A quantum dot of 20 unit cubes in three layers

Layer 1:
· · · · ·
· · A B ·
· · C D ·
· E · F ·
· · · · ·

Layer 2:
· · · G ·
· · H I J
· · K L ·
M N O P ·
Q · R · ·

Layer 3:
· · · · ·
· · · · ·
· · S · ·
· · T · ·
· · · · ·

Layers are stacked along z, with x to the right and y up the page. Bound the lowest eigenvalue λ of the continuum −∇² in the union of A to T, with ψ = 0 on its surface. How much does λ rise when one cube is removed?

Bounds, including those on each rise, are rounded outwards (lower ones down, upper ones up). Gaps and rises come from the printed bounds.

Enlarging the dot lowers λ, so the enclosing 5×5×3 box gives λ ≥ π²(1/25 + 1/25 + 1/9) ≥ 1.886. The ball of the same volume 20, with a radius just under 1.6839, lies lower too (Faber–Krahn), so λ ≥ π²/1.6839² ≥ 3.480. Along a wall-to-wall chord of length ℓ, the kinetic energy is at least π²/ℓ² per unit probability. Summed over the axis-parallel chords through a point, 1/ℓ² is 1/16 + 1/16 + 1/4 = 3/8 in O and P; 1/16 + 1/9 + 1/4 = 61/144 in H, I and K; 1/16 + 1/4 + 1/4 = 9/16 in L; 1/9 + 1/4 + 1/4 = 11/18 in B, C and D; 1/4 + 1/4 + 1/4 = 3/4 in A; 1/16 + 1/4 + 1 = 21/16 in M and N; and no less in E, F, G, J, Q, R, S and T. So λ ≥ 3π²/8 ≥ 3.701.

A plane section, which costs at least its own lowest level (certified separately), can replace two of the chords. Each cube then pays for its section and for the chord normal to it.

normal | sections and their lower bounds | a cheapest cube | λ ≥
x | BDFGILP 3.49; ACHKORST 3.60; EN, MQ 12.33; J 19.73 | P: 3.49 + π²/16 | 4.10
y | ABHIJ, CDKLS 4.69; EFMNOPT 7.11; G, Q, R 19.73 | H: 4.69 + π²/16 | 5.30
z | GHIJKLMNOPQR 3.20; ABCDF 4.69; ST 12.33; E 19.73 | K: 3.20 + π²/9 | 4.29

The inscribed 2×2×2 box ABCDHIKL gives λ ≤ 3π²/4 ≤ 7.403. A better trial state mixes the normalized ground states of four boxes, each extended by zero: u₁ on ABCDHIKL (2×2×2, level 7.403), u₂ on BDFILP (1×3×2, level 13.44), u₃ on HIKLOP (2×3×1, level 13.44) and u₄ on KOST (1×2×2, level 14.81). Where they overlap, (∫uᵢuⱼ, ∫∇uᵢ·∇uⱼ) is (0.486, 2.94) for u₁u₂ and u₁u₃; (0.0608, −0.150) for u₁u₄; (0.360, 2.18) for u₂u₃; (0.291, 1.77) for u₃u₄. These are rounded to the safe side, and ψ = 10u₁ + u₂ + u₃ + u₄ has ∫ψ² ≥ 124.958 and ∫|∇ψ|² ≤ 904.49, so λ ≤ 7.239.

Hersch's method gives each shared face its own number p, and adds p∫ψ² over that face to the energy on one side and −p∫ψ² on the other, which changes nothing in total. Each cube then separates into intervals with these Robin coefficients at their ends (∞ at walls), and λ is at least the lowest cube's level. The table gives each interval's two coefficients and its ground state, with rounded constants and coordinates measured within the cube, and adds up the exact levels, each rounded down.

cube | x ends: ground state | y | z | level ≥
A | (∞, −0.1): sin(1.50x) | (−0.3, ∞): sin(1.35(1−y)) | (∞, −0.2): sin(1.43z) | 2.26 + 1.82 + 2.05 = 6.13
B | (0.1, ∞): sin(1.63(1−x)) | (−0.1, ∞): sin(1.50(1−y)) | (∞, −0.5): sin(1.17z) | 2.66 + 2.26 + 1.35 = 6.27
C | (∞, −0.3): sin(1.35x) | (∞, 0.3): sin(1.74y) | (∞, −0.5): sin(1.17z) | 1.82 + 3.03 + 1.35 = 6.20
D | (0.3, ∞): sin(1.74(1−x)) | (1.9, 0.1): sin(1.12y + 0.53) | (∞, −0.3): sin(1.35z) | 3.03 + 1.26 + 1.82 = 6.11
E | (∞, ∞): sin(πx) | (∞, ∞): sin(πy) | (∞, −3.6): sinh(3.59z) | 9.86 + 9.86 − 12.93 = 6.79
F | (∞, ∞): sin(πx) | (∞, −1.9): sinh(1.80y) | (∞, −1.1): sinh(0.553z) | 9.86 − 3.24 − 0.31 = 6.31
G | (∞, ∞): sin(πx) | (−3.6, ∞): sinh(3.59(1−y)) | (∞, ∞): sin(πz) | 9.86 − 12.93 + 9.86 = 6.79
H | (∞, −0.2): sin(1.43x) | (−0.5, ∞): sin(1.17(1−y)) | (0.2, ∞): sin(1.69(1−z)) | 2.05 + 1.35 + 2.85 = 6.25
I | (0.2, 3.6): sin(1.36(1−x) + 0.36) | (−0.3, 3.6): sin(1.01(1−y) + 0.27) | (0.5, ∞): sin(1.84(1−z)) | 1.84 + 1.01 + 3.37 = 6.22
J | (−3.6, ∞): sinh(3.59(1−x)) | (∞, ∞): sin(πy) | (∞, ∞): sin(πz) | −12.93 + 9.86 + 9.86 = 6.79
K | (∞, 0.2): sin(1.69x) | (1.1, 0.5): cos(1.16y − 0.76) | (0.5, 2.6): sin(1.41(1−z) + 0.50) | 2.85 + 1.35 + 1.99 = 6.19
L | (−0.2, ∞): sin(1.43(1−x)) | (1.1, 0.3): cos(1.07y − 0.80) | (0.3, ∞): sin(1.74(1−z)) | 2.05 + 1.14 + 3.03 = 6.22
M | (∞, −3.1): sinh(3.09x) | (3.6, ∞): sin(2.53(1−y)) | (∞, ∞): sin(πz) | −9.54 + 6.39 + 9.86 = 6.71
N | (3.1, −3.1): exp(3.1x) | (∞, ∞): sin(πy) | (3.6, ∞): sin(2.53(1−z)) | −9.61 + 9.86 + 6.39 = 6.64
O | (3.1, 0.1): sin(1.26x + 0.39) | (3.6, −1.1): sinh(0.903y + 0.26) | (∞, 2.3): sin(2.35z) | 1.59 − 0.82 + 5.50 = 6.27
P | (−0.1, ∞): sin(1.50(1−x)) | (∞, −1.1): sinh(0.553y) | (1.1, ∞): sin(2.06(1−z)) | 2.26 − 0.31 + 4.24 = 6.19
Q | (∞, ∞): sin(πx) | (∞, −3.6): sinh(3.59y) | (∞, ∞): sin(πz) | 9.86 − 12.93 + 9.86 = 6.79
R | (∞, ∞): sin(πx) | (∞, −3.6): sinh(3.59y) | (∞, ∞): sin(πz) | 9.86 − 12.93 + 9.86 = 6.79
S | (∞, ∞): sin(πx) | (0.5, ∞): sin(1.84(1−y)) | (−2.6, ∞): sinh(2.57(1−z)) | 9.86 + 3.37 − 6.61 = 6.62
T | (∞, ∞): sin(πx) | (∞, −0.5): sin(1.17y) | (−2.3, ∞): sinh(2.25(1−z)) | 9.86 + 1.35 − 5.06 = 6.15

Hence λ ≥ 6.11, set by D, which beats the planes' 5.30. Subdividing tightens this. Each row below uses the optimal p on its grid for the lower bound, and Rayleigh–Ritz with piecewise triquadratic functions for the upper one. Graded parts grow as 1:3:5 from both ends.

parts per side | numbers p | functions | lower | upper | gap/upper | time
1 | 27 | 57 | 6.22 | 6.85 | 9.2% | 10 ms
2 equal | 348 | 811 | 6.41 | 6.74 | 4.9% | 50 ms
4 equal | 3312 | 8247 | 6.54 | 6.70 | 2.4% | 0.6 s
4 graded | 3312 | 8247 | 6.58 | 6.69 | 1.6% | 0.6 s
6 graded | 11772 | 29987 | 6.632 | 6.684 | 0.78% | 7.3 s

Removing a cube can only raise λ. The same method encloses the new level, here for seven of the cubes, favouring the well-occupied ones, beside the (uncertified) probability that each held before. Rises are measured from [6.632, 6.684].

removed | probability | lower | upper | rise
A | 8.4% | 8.14 | 8.45 | 21% to 28%
D | 13% | 9.15 | 9.48 | 36% to 43%
H | 9.5% | 8.44 | 8.76 | 26% to 33%
I, which cuts off G and J | 12% | 8.47 | 8.81 | 26% to 33%
K | 17% | 9.62 | 9.91 | 43% to 50%
L | 17% | 9.99 | 10.28 | 49% to 56%
O, which cuts off R and EMNQ | 1.6% | 6.911 | 6.980 | 3.3% to 5.3%